Three lower bounds compared for a quadratic-plus-quartic potential in three dimensions

(a) A particle in three dimensions has H = −∇² + V with V = 2r⁴ + r² (ħ²/2m = 1). E₀ is its lowest energy with angular momentum ℓ = 1. Bound E₀ by a solvable potential, by a factorization and by Temple's inequality.
(b) As in (a), with V = 2r⁴ + 2r².

Bounds are rounded outwards (lower ones down, upper ones up), and energy variances are rounded up. Gaps, percentages and ratios of misses come from the rounded numbers as printed.

(a) Writing ψ = rYf(r), with Y a spherical harmonic, makes f a radial function in 5 dimensions, with ∇²f = f″ + 4f′/r and weight r⁴.

The harmonic potential V₀ = 49r²/9 has levels eₙ = (7/3)(4n + 5). Since
  V − V₀ + 200/81 = 2r⁴ − 40r²/9 + 200/81 = 2(r² − 10/9)² ≥ 0
min–max gives E₀ ≥ 35/3 − 200/81 = 745/81.

For real W(r), integrating ‖f′ + Wf‖² by parts gives H = A†A + U, with A = d/dr + W and U = V + div W − W², where div W = W′ + 4W/r (it is enough to treat f that vanish near r = 0). As A†A ≥ 0, E₀ ≥ inf U, and a number lies under U if the difference can be written with no negative term. With W = br² + ar, U = (2 − b²)r⁴ − 2abr³ + (1 − a²)r² + 6br + 5a, and inf U is largest near a = 1.93 and b = 0.456. For W = r²/2 + 23r/12,
  div W = 3r + 115/12 and W² = r⁴/4 + 23r³/12 + 529r²/144
  U = 7r⁴/4 − 23r³/12 − 385r²/144 + 3r + 115/12
  U − 479/50 = 7r⁴/4 − 23r³/12 − 385r²/144 + 3r + 1/300 = r(r − 7/6)²(7r/4 + 13/6) + 11r/216 + 1/300 ≥ 0
so E₀ ≥ 479/50 = 9.58.

Let E₁ be the next level in this sector. The harmonic potential V₀ = 9r² has levels eₙ = 3(4n + 5). Since
  V − V₀ + 8 = 2r⁴ − 8r² + 8 = 2(r² − 2)² ≥ 0
min–max gives E₁ ≥ 27 − 8 = 19. If E₁ ≥ ρ, then (H − E₀)(H − ρ) ≥ 0, so a state of mean energy η < ρ and variance σ² gives Temple's bounds η − σ²/(ρ − η) ≤ E₀ ≤ η.

For f = φ = e^(−5r²/4), (H − 25/2)f = (2r⁴ − 21r²/4)φ. Averaging over the normalized φ², ⟨rⁿ⁺²⟩/⟨rⁿ⟩ = (n + 5)/5, so ⟨r²⟩ = 1, ⟨r⁴⟩ = 7/5, ⟨r⁶⟩ = 63/25 and ⟨r⁸⟩ = 693/125. Then
  (f, (H − 25/2)f) = ⟨2r⁴ − 21r²/4⟩ = 14/5 − 21/4 = −49/20
  ‖(H − 25/2)f‖² = ⟨4r⁸ − 21r⁶ + 441r⁴/16⟩ = 2772/125 − 1323/25 + 3087/80 = 15687/2000
so η = 25/2 − 49/20 = 201/20 and σ² = 15687/2000 − (49/20)² = 1841/1000. Thus E₀ ≥ 201/20 − (1841/1000)/(19 − 201/20) > 9.844.

So 9.844 ≤ E₀ ≤ 10.050, a gap of 2.1% of the height above the bottom of the well. Numerically (uncertified) E₀ ≈ 9.9829. On the same scale the lower bounds 9.197, 9.580 and 9.844 miss it by 7.9%, 4.0% and 1.4%, and the upper by 0.67%. Here Temple's inequality comes 0.4029/0.1389 ≈ 2.9 times closer than the factorization.

(b) The harmonic potential V₀ = 25r²/4 has levels eₙ = (5/2)(4n + 5). Since
  V − V₀ + 113/50 = 2r⁴ − 17r²/4 + 113/50 = 2(r² − 17/16)² + 7/3200 ≥ 0
min–max gives E₀ ≥ 25/2 − 113/50 = 256/25.

With W = br² + ar, U = (2 − b²)r⁴ − 2abr³ + (2 − a²)r² + 6br + 5a, and inf U is largest near a = 2.13 and b = 0.419. For W = 5r²/12 + 13r/6,
  div W = 5r/2 + 65/6 and W² = 25r⁴/144 + 65r³/36 + 169r²/36
  U = 263r⁴/144 − 65r³/36 − 97r²/36 + 5r/2 + 65/6
  U − 169/16 = (r − 9/8)²(263r²/144 + 1327r/576 + 1601/9216) + (1/256)(r − 51/16)² + 1109/98304 ≥ 0
so E₀ ≥ 169/16 > 10.562.

The harmonic potential V₀ = 9r² has levels eₙ = 3(4n + 5). Since
  V − V₀ + 49/8 = 2r⁴ − 7r² + 49/8 = 2(r² − 7/4)² ≥ 0
min–max gives E₁ ≥ 27 − 49/8 = 167/8.

For f = φ = e^(−11r²/8), (H − 55/4)f = (2r⁴ − 89r²/16)φ. Averaging over the normalized φ², ⟨rⁿ⁺²⟩/⟨rⁿ⟩ = 2(n + 5)/11, so ⟨r²⟩ = 10/11, ⟨r⁴⟩ = 140/121, ⟨r⁶⟩ = 2520/1331 and ⟨r⁸⟩ = 5040/1331. Then
  (f, (H − 55/4)f) = ⟨2r⁴ − 89r²/16⟩ = 280/121 − 445/88 = −2655/968
  ‖(H − 55/4)f‖² = ⟨4r⁸ − 89r⁶/4 + 7921r⁴/256⟩ = 20160/1331 − 56070/1331 + 277235/7744 = 751345/85184
so η = 55/4 − 2655/968 = 10655/968 and σ² = 751345/85184 − (2655/968)² < 1.3. Thus E₀ ≥ 10655/968 − 1.3/(167/8 − 10655/968) > 10.875.

So 10.875 ≤ E₀ ≤ 11.008, a gap of 1.2% of the height above the bottom of the well. Numerically (uncertified) E₀ ≈ 10.9518. On the same scale the lower bounds 10.240, 10.562 and 10.875 miss it by 6.5%, 3.6% and 0.70%, and the upper by 0.51%. Here Temple's inequality comes 0.3898/0.0768 ≈ 5.1 times closer than the factorization.